A donor in a parabolic well and a perpendicular magnetic field

The confinement has ω_z = 0.25, and B = 1 lies along z. In effective atomic units and without spin, H = ½(p + A)² + 0.03125z² − 1/r, with A = (−½y, ½x, 0). Enclose E, the lowest level with L_z = m = −2 and even parity under z → −z, in the 3D continuum.

Bounds, including intermediate ones, are rounded outwards (lower ones down, upper ones up), and each ε up to which W ≥ 0 is proved is rounded down. Gaps and percentages come from the printed numbers.

In this sector H = H₀ − 1/r with H₀ = ½p² + 0.125ρ² + 0.03125z² − 1, where ρ² = x² + y². Its transverse frequency is 0.5. Its spectrum in the sector starts at E₀ = 3·0.5 + 0.5·0.25 − 1 = 0.625.

Dropping the harmonic terms leaves the Coulomb level n = 3, so E ≥ −1/18 − 1. By the diamagnetic inequality, 0.43(p + A)² − 1/r ≥ −0.5/0.86. The rest of H is at least 0.1167, so E ≥ −0.4647. The tangent 0.125ρ² ≥ 0.927 − 1.71875/ρ² turns |m| = 2 into 0.75 and n into 1.75, so dropping the well in z, E ≥ −0.2363. Giving 0.12p² to the attraction puts its level n = 3 at −(1/18)/0.24. Then H₀ − 0.12p² starts at 1.625·√0.76 − 1 ≥ 0.4166. Together, E ≥ 0.1851. From above, the trial function r² e^(−λr) with nℓ = 3d has ⟨H⟩ = 0.5λ² − (1/3)λ − 1 + 1.5625/λ², and λ = 1.4 gives E ≤ 0.3106.

To prove E ≥ ε, show that H − ε has no negative eigenvalue. For a share t of the kinetic energy, write H − ε = [t(p² + λ²)/2 − 1/r] + W. The bracket is diagonal in the Sturmians, which are Coulomb functions with the common exponent λ and ⟨1/r⟩ = 1. Its entries are tλn − 1, with n = radial nodes + ℓ + 1, so only the first few are negative. If W ≥ 0, then W ≥ WP(PWP)⁻¹PW for any projector P (Aronszajn), and with P on a few Sturmians that leaves a finite matrix. For one function φ, with w = ⟨s, Wφ⟩ on each Sturmian s, the determinant changes sign, so that one negative eigenvalue is lifted, if ⟨φ, Wφ⟩ + Σw²/(tλn − 1) < 0. Sturmians left out of a table have w = 0.

Take t = 0.214, λ = 1.5 and ε = 0.1999. Then H₀ − 0.107p² starts at 1.625·√0.786 − 1 ≥ 0.44067. That is at least ε + tλ²/2 = 0.44065, so W ≥ 0. For the single Sturmian φ with nℓ = 3d,
  Wφ = [3.537/r − 2.3249 + 0.125ρ² + 0.03125z²]φ.
The table has each operator's element between s and φ at λ = 1. By scaling, w is their sum with the weights −2.3249/1.5 ≈ −1.54993, 0.125/1.5³ ≈ 0.0370370 and 0.03125/1.5³ ≈ 0.00925926, plus 3.537 for s = φ.
s (nℓ) | overlap | ρ² | z² | w | tλn − 1 | w²/(tλn − 1)
3d | 3 | 36 | 6 | 0.2761 | −0.037 | −2.060
4d | −√6/2 | −18√6 | −3√6 | 0.1972 | 0.284 | 0.1369
5d | 0 | 36√21/7 | 6√21/7 | 0.9092 | 0.605 | 1.366
5g | 0 | −30√7/7 | 30√7/7 | −0.3150 | 0.605 | 0.1640
6d | 0 | −9√14/7 | −3√14/14 | −0.1856 | 0.926 | 0.03720
6g | 0 | 3√70/7 | −3√70/7 | 0.09960 | 0.926 | 0.01071
The last column and ⟨φ, Wφ⟩ = 0.2761 add up to −0.069 < 0. That lifts the bracket's only negative entry, so E ≥ 0.1999.

A mixture φ = Σ c·s does better, at t = 0.17, λ = 1.8 and ε = 0.202. Then H₀ − 0.085p² starts at 1.625·√0.83 − 1 ≥ 0.48044. That covers ε + tλ²/2 = 0.4774. With ⟨X⟩ for ⟨s, Xφ⟩ at λ = 1.8,
  w = ⟨s, Wφ⟩ = 1.494·n·c − 2.822⟨1⟩ + 0.125⟨ρ²⟩ + 0.03125⟨z²⟩.
s (nℓ) | c | ⟨1⟩ | ⟨ρ²⟩ | ⟨z²⟩ | w | tλn − 1 | w²/(tλn − 1)
3d | 15 | 27.04 | 111.2 | 18.54 | 5.402 | −0.082 | −355.9
4d | −3 | −15.8335 | −149.161 | −24.8601 | 7.332 | 0.224 | 240.0
5d | −1 | 0.3403 | 80.32 | 13.39 | 2.028 | 0.53 | 7.760
5g | 0 | 0 | −36.83 | 36.83 | −3.453 | 0.53 | 22.50
6d | 0 | 1.361 | −3.260 | −0.5434 | −4.265 | 0.836 | 21.76
6g | 0 | 0 | 12.55 | −12.55 | 1.177 | 0.836 | 1.657
7d | 0 | 0 | −13.38 | −2.230 | −1.742 | 1.142 | 2.657
7g | 0 | 0 | 3.390 | −3.390 | 0.3178 | 1.142 | 0.088
8d | 0 | 0 | 3.818 | 0.6364 | 0.4971 | 1.448 | 0.17
8g | 0 | 0 | −1.888 | 1.888 | −0.1770 | 1.448 | 0.022
Here Σ cw = 57.01 and the last column sums to −59.29. Their total is negative, so E ≥ 0.202.

Now P takes all Sturmians with n ≤ N. The upper bound is Rayleigh–Ritz's in the same shells, with its own λ, and both are checked in interval arithmetic.
N | functions | λ | t | lower | upper | gap/binding | seconds, given λ
3 | 1 | 1.6 | 0.1981 | 0.201 | 0.32 | 0.28 | 0.01
4 | 2 | 2.1 | 0.1384 | 0.2027 | 0.244 | 0.098 | 0.01
5 | 4 | 1.7 | 0.1828 | 0.2046 | 0.217 | 0.030 | 0.01
7 | 9 | 1.7 | 0.1826 | 0.20530 | 0.2067 | 0.0033 | 0.01
9 | 16 | 2.5 | 0.1059 | 0.205550 | 0.205684 | 3.2e-4 | 0.02
12 | 30 | 3 | 0.0787 | 0.2055905 | 0.2055946 | 9.8e-6 | 0.02
16 | 56 | 3 | 0.078 | 0.205592976 | 0.205593034 | 1.4e-7 | 0.01
The binding energy obeys 0.419406966 ≤ E₀ − E ≤ 0.419407024, and relative gaps use its lower end. The earlier lower bounds fall short of the best upper one by 301% (free atom), 160% (diamagnetic inequality), 105% (tangent), 4.9% (shared kinetic energy), 1.4% (one-function projection) and 0.86% (mixture). For a host like InP (mass 0.08, permittivity 12.5) the energy unit is 13.9 meV, so this level lies about 5.83 meV below E₀ at 9.63 T.

Keeping only the lowest angular momenta, at N = 9 and the same λ, with t searched afresh:
max ℓ | its weight in ψ at N = 16 (uncertified) | lower | upper
2 | 0.9748 | 0.2044 | 0.224
4 | 0.0244 | 0.20553 | 0.2067
6 | 7.6e-4 | 0.205545 | 0.20572

At N = 9 and λ = 2.5, a small t leaves more Sturmians with tλn < 1, and a large t makes W ≥ 0 fail sooner:
t | 1/(tλ) | W ≥ 0 is proved up to ε = | lower
0.01 | 40.0 | 0.5856 | none found
0.03 | 13.3 | 0.5066 | none found
0.06 | 6.67 | 0.3879 | 0.2027
0.1059 | 3.78 | 0.2056 | 0.205550
0.21 | 1.90 | −0.2120 | −0.213

The best Ritz function's moments (uncertified), with the first trial's in brackets, are ⟨1/r⟩ ≈ 0.439 (0.467), ⟨ρ²⟩ ≈ 5.33 (6.12) and ⟨z²⟩ ≈ 1.47 (1.02).

Other levels, bounded the same way:
sector | level | lower | upper | level − E ≥ | ≤
m = 0, even in z | 1 | −0.30973 | −0.30965 | −0.51533 | −0.51524
m = 0, odd in z | 1 | 0.40273 | 0.40275 | 0.19713 | 0.19716
m = −1, even in z | 1 | 0.08876 | 0.08878 | −0.11684 | −0.11681

Varying a factor on the confining frequencies:
factor | E₀ | binding at least | at most
0.3 | 0.5375 | 0.38329 | 0.38330
0.7 | 0.5875 | 0.40760 | 0.40764
1 | 0.625 | 0.41940 | 0.41941
1.4 | 0.675 | 0.43055 | 0.43057